⁶⁴Cu in the p3/2–f5/2–p1/2 shell model with a Gaussian force

⁶⁴Cu is modelled as one proton and seven neutrons outside an inert ⁵⁶Ni core, in the finite basis of the orbits 1p3/2, 0f5/2 and 1p1/2 at ε = 0, 0.8 and 1.1 MeV. They interact only through the force v exp(−r₁₂²/(0.6 b)²), for oscillator orbitals of length b, with v = −60, −60, 0 and 0 MeV in triplet-even, singlet-even, triplet-odd and singlet-odd states. Bound the ground-state energy E, the lowest of 1,290 levels.

Bounds are rounded outwards (lower ones down, upper ones up). Gaps come from the printed numbers.

Diagonal elements of the interaction V, in MeV:
p3/2–p3/2, J = 0…3: −1.30, −0.80, −0.34, −1.03
p3/2–f5/2, J = 1…4: −1.26, −0.54, −0.33, −0.57 (T = 0) and 0, −0.12, −0.02, −0.45 (T = 1)
p3/2–p1/2, J = 1, 2: −1.35, −1.03 (T = 0) and 0, −0.69 (T = 1)
f5/2–f5/2, J = 0…5: −1.32, −0.79, −0.36, −0.51, −0.16, −0.99
f5/2–p1/2, J = 2, 3: −0.32, −0.79 (T = 0) and −0.42, −0.02 (T = 1)
p1/2–p1/2, J = 0, 1: −0.65, −0.84
Between J = 0 pairs in p3/2, f5/2, p1/2, V ≈ [−1.30, −0.56, −0.92; −0.56, −1.32, −0.40; −0.92, −0.40, −0.65].

Average over all determinants of protons (p3/2)¹, neutrons (p3/2)⁴ (f5/2)³. Pair counts times means of the unrounded V, isospin 0 then 1, are 2.5·(−0.962) + 7.5·(−0.503) for p3/2–p3/2, 1.5·(−0.579) + 13.5·(−0.200) for p3/2–f5/2 and 3·(−0.304) for f5/2–f5/2. With Σε = 2.4, this centroid gives E ≤ −8.25.

H is the sum over 28 pairs of V + (ε₁ + ε₂)/7, whose lowest eigenvalues, with their (J, T), are at least −2.263 (0, 1), −1.966 (1, 0), −1.518 (1, 0) and −1.079 (2, 1). So E ≥ 28·(−2.263) ≥ −63.37. By Yang's bound one pair state holds at most 8·18/(2·24) = 3 pairs, so filling the multiplets gives E ≥ 9·(−2.263) + 9·(−1.966) + 9·(−1.518) + 1·(−1.079) ≥ −52.81.

Minimizing ⟨H⟩ over two-body density matrices that obey necessary conditions gives a lower bound. Coupled to good angular momentum, the matrix has 63 entries, with ⟨T²⟩ ≥ 12. D, Q and G require ⟨O†O⟩ ≥ 0 for O = aa, a†a† and a†a, and T1 and T2 require ⟨O†O + OO†⟩ ≥ 0 for a†a†a† and a†a†a, in blocks labelled by the rank and isospin of O. Where a row's optimum clearly violates a block not yet imposed, one is named. The last row gives up isospin averaging, to fix exactly Z = 1 valence proton.
conditions | blocks, largest size | E ≥ | gap | violated eigenvalue | time
D | 10, 5 | −63.36 | 1854% | G(1, 0): −3.2 | 30 ms
DQ | 20, 5 | −63.29 | 1852% | G(1, 0): −3.0 | 60 ms
DG | 22, 8 | −15.06 | 141% | Q(1, 0): −0.067 | 70 ms
DQG | 32, 8 | −15.02 | 140% | T2(1/2, 1/2): −0.19 | 90 ms
+T1 | 45, 22 | −14.77 | 131% | T2(1/2, 1/2): −0.17 | 0.2 s
+T2 | 60, 66 | −13.69 | 93% | – | 1 s
+sharp Z | 64, 130 | −11.83 | 27% | – | 33 s
From above, Hartree–Fock (0.2 s) gives −10.57 and diagonalization (1,290 states, 70 ms) gives −11.07. So −11.83 ≤ E ≤ −11.07 MeV, with the lower bound from the +sharp Z row, whose own certificate isn't printed. Gaps to that upper bound are shares of 2.82 MeV, the trial state's gain below the centroid.

In the trial state, the DQG certificate's squares make up its gap of 3.95 MeV (G 52%, D 47%, Q 1%). Of its 12 G blocks, these matter most. Listed, from unrounded values, are the lowest eigenvalue at the DQ optimum, the MeV lost if the block is dropped, its squares' value in the trial state, and the main transitions in its leading square.
block | eigenvalue | loss | value | transitions
(1, 0) | −3.00 | 8.9 | 1.29 | 35% p1/2→p3/2, 24% f5/2→f5/2, 18% p3/2→p3/2
(2, 0) | −2.79 | 1.2 | 0.32 | 50% f5/2→p3/2, 30% f5/2→p1/2, 11% p1/2→f5/2
(3, 0) | −3.00 | 1.2 | 0.46 | 76% f5/2→f5/2, 15% f5/2→p1/2, 6% p1/2→f5/2

The orbits' occupations (uncertified), and the number of pairs in the fullest J = 0 isotriplet, with I the total spin:
optimum | p3/2 | f5/2 | p1/2 | pairs | ⟨I²⟩
DQ | 4.00 | 2.26 | 1.74 | 28.00 | −216.7
DQG | 4.29 | 2.25 | 1.46 | 2.24 | 0.0
+T1 | 3.76 | 3.07 | 1.16 | 2.11 | 0.03
+T2 | 4.49 | 2.14 | 1.37 | 2.04 | 0.5
Hartree–Fock | 4.99 | 1.03 | 1.97 | 1.25 | 20.2
diagonalization | 4.83 | 1.39 | 1.78 | 1.27 | 2.0

Neighbouring nuclei, with the same H, have these two lower bounds and upper bound:
nucleus | DQG | +T2, proton number fixed exactly | E ≤
⁶²Cu | −11.35 | −9.02 | −8.13
⁶³Cu | −13.18 | −10.44 | −10.24
⁶⁴Cu | −15.02 | −11.83 | −11.07
⁶⁵Cu | −16.88 | −13.19 | −13.05
⁶⁶Cu | −18.77 | −14.56 | −13.80
Removing a neutron from ⁶⁴Cu changes E by 0.63 to 1.59 MeV. E(⁶³Cu) + E(⁶⁵Cu) − 2E(⁶⁴Cu) is between −1.49 and 0.37, which leaves its sign open.